Bound states of a tree with nine attractive vertices and three leads

The wires are BD, HK, KL of length 1; DE, EG, GJ, LM of length 2; AB, BC, DF, GH, HI of length 3. Half-infinite leads start at E, H and M. A continuous ψ has the energy ∫ψ′² + Σαψ(vertex)², with α = −2 at A, B, G and H; α = −1 at E, J, K, L and M; α = 0 at C, D, F and I. Count the levels λ = −κ² below the continuum, and bound them.

Bounds on λ and κ are rounded outwards (lower ones down, upper ones up), and for the supersolution κ coth κℓ is rounded down and κ/sinh κℓ up. Percentages and factors come from the printed bounds, and are rounded up.

For given vertex values, named after the vertices, the least energy is approached with ψ linear on the wires and nearly constant on the leads:

−5A²/3 − B²/3 + C²/3 + 11D²/6 + F²/3 − 2G²/3 − H²/3 + I²/3 − J²/2 + K² + L²/2 − M²/2 − 2AB/3 − 2BC/3 − 2BD − DE − 2DF/3 − EG − 2GH/3 − GJ − 2HI/3 − 2HK − 2KL − LM
= −(5/3)(A + B/5)² + (1/3)(C − B)² − (3/5)(B + 5D/3)² + (1/3)(F − D)² + (19/6)(D − 3E/19)² − (3/38)(E + 19G/3)² + (1/3)(I − H)² − (1/2)(J + G)² + 3(G − H/9)² − (19/27)(H + 27K/19)² + (46/19)(K − 19L/46)² + (2/23)(L − 23M/4)² − (27/8)M².

With six negative squares, there are exactly six negative levels.

Cutting every wire at its midpoint lowers all levels, and forcing ψ = 0 at a vertex's neighbours raises the lowest. Either way, each attractive vertex is left at the centre of a star, whose κ solves one equation.

vertex | cut star | pinned star
A | κ[tanh(3κ/2)] = 2, κ ≤ 2.01 | κ[coth(3κ)] = 2, κ ≥ 1.99
B | κ[tanh(κ/2) + 2 tanh(3κ/2)] = 2, κ ≤ 0.915 | κ[coth(κ) + 2 coth(3κ)] = 2, κ ≥ 0.392
E | κ[1 + 2 tanh(κ)] = 1, κ ≤ 0.514 | unbound: Σ1/ℓ = 1 ≥ 1
G | κ[2 tanh(κ) + tanh(3κ/2)] = 2, κ ≤ 0.879 | κ[2 coth(2κ) + coth(3κ)] = 2, κ ≥ 0.566
H | κ[1 + tanh(κ/2) + 2 tanh(3κ/2)] = 2, κ ≤ 0.693 | κ[1 + coth(κ) + 2 coth(3κ)] = 2, κ ≥ 0.221
J | κ[tanh(κ)] = 1, κ ≤ 1.2 | κ[coth(2κ)] = 1, κ ≥ 0.957
K | κ[2 tanh(κ/2)] = 1, κ ≤ 1.044 | unbound: Σ1/ℓ = 2 ≥ 1
L | κ[tanh(κ/2) + tanh(κ)] = 1, κ ≤ 0.888 | unbound: Σ1/ℓ = 3/2 ≥ 1
M | κ[1 + tanh(κ)] = 1, κ ≤ 0.64 | κ[1 + coth(2κ)] = 1, κ ≥ 0.398

So −4.05 ≤ λ₁ ≤ −3.96.

For given vertex values, the least energy plus κ²∫ψ² is a quadratic form. Its matrix Q has the diagonal α + κ×(leads) + Σκ coth κℓ and the off-diagonals −κ/sinh κℓ. At κ = 2.01, (κ coth κℓ, κ/sinh κℓ) is (2.083, 0.549) for ℓ = 1; (2.011, 0.073) for ℓ = 2; (2.010, 0.010) for ℓ = 3. Rounded down and applied to (20, 1, 1, 1, 1, 1, 1, 1, 1, 1, 1, 1, 1), Q gives

A: 0.010×20 − 0.010×1 = 0.19
B: 4.103×1 − 0.010×(20 + 1) − 0.549×1 = 3.344
C: 2.010×1 − 0.010×1 = 2
D: 6.104×1 − 0.549×1 − 0.073×1 − 0.010×1 = 5.472
E: 5.032×1 − 0.073×(1 + 1) = 4.886
F: 2.010×1 − 0.010×1 = 2
G: 4.032×1 − 0.073×(1 + 1) − 0.010×1 = 3.876
H: 6.113×1 − 0.010×(1 + 1) − 0.549×1 = 5.544
I: 2.010×1 − 0.010×1 = 2
J: 1.011×1 − 0.073×1 = 0.938
K: 3.166×1 − 0.549×(1 + 1) = 2.068
L: 3.094×1 − 0.549×1 − 0.073×1 = 2.472
M: 3.021×1 − 0.073×1 = 2.948

Such a positive vector with no negative row (a supersolution) makes Q positive semidefinite, so λ₁ ≥ −4.0401. In general Q has one negative pivot for each level below −κ². Take the pivots from A to M.

At κ = 2 they are 2.5×10⁻⁵, 0.075, 2.00, 2.00, 5.00, 2.00, 4.00, 6.07, 2.00, 1.00, 3.10, 2.98, 3.00, and at 1.999 the negative one is A's −0.00098, so −4.0000 ≤ λ₁ ≤ −3.9960.
At κ = 1.03 they are −0.966, 1.41, 1.03, 2.92, 2.13, 1.03, 1.13, 2.42, 1.03, 0.00072, 1.28, 0.841, 1.01, and at 1.029 the negative ones are A's −0.97 and J's −0.00048, so −1.0609 ≤ λ₂ ≤ −1.0588.
At κ = 0.8 they are −1.19, 0.849, 0.788, 1.90, 1.48, 0.802, 0.472, 1.59, 0.800, −0.379, 0.899, 0.170, 0.00075, and at 0.799 the negative ones are A's −1.2, J's −0.38 and M's −0.019, so −0.6400 ≤ λ₃ ≤ −0.6384.
At κ = 0.618 they are −1.35, 0.451, 0.562, 0.249, 0.464, 0.280, −0.470, 1.12, 0.614, 0.034, −0.216, 4.94, 0.319, and at 0.617 the negative ones are A's −1.4, G's −0.74, J's −0.071 and L's −0.83, so −0.3820 ≤ λ₄ ≤ −0.3806.
At κ = 0.5 they are −1.45, 0.225, 0.307, −5.07, 0.849, 0.563, −0.348, 0.845, 0.487, 0.066, −2.14, 1.17, 0.0017, and at 0.499 the negative ones are A's −1.4, D's −5.2, G's −0.35, K's −2.3 and M's −0.0033, so −0.25000 ≤ λ₅ ≤ −0.24900.
At κ = 0.406 they are −1.52, 0.068, −0.538, 14.7, 0.603, 0.479, −0.640, 0.536, 0.355, −0.166, −0.043, 22.6, 0.0024, and at 0.405 the negative ones are A's −1.5, C's −0.56, G's −0.64, J's −0.17, K's −0.067 and M's −0.0037, so −0.16484 ≤ λ₆ ≤ −0.16402.

Against those upper bounds, κ² of the deepest cut stars overstates the binding energies by at most 1.2%, 37%, 71%, a factor of 2.2, a factor of 3.2 and a factor of 4.8, and the supersolution, with κ set just above the numerical ground state's, overstates the first by at most 1.2%.

With R the inverse of the zero-energy form's matrix, changing one α by −1/Rᵥᵥ makes that form singular, and a level passes through zero.

vertex | α | Rᵥᵥ | the count becomes
A | −2 | −17/27 | 5 for α ≥ −7/17 ≈ −0.412
B | −2 | −20/27 | 5 for α ≥ −13/20 ≈ −0.650
C | 0 | 61/27 | 7 for α < −27/61 ≈ −0.443
D | 0 | 1/3 | 7 for α < −3
E | −1 | 19/27 | 7 for α < −46/19 ≈ −2.42
F | 0 | 10/3 | 7 for α < −3/10 ≈ −0.300
G | −2 | 1/3 | 7 for α < −5
H | −2 | 0 | 6 for every α
I | 0 | 3 | 7 for α < −1/3
J | −1 | −5/3 | 5 for α ≥ −2/5
K | −1 | 19/27 | 7 for α < −46/19 ≈ −2.42
L | −1 | 46/27 | 7 for α < −73/46 ≈ −1.59
M | −1 | −8/27 | 5 for α ≥ 19/8 ≈ 2.38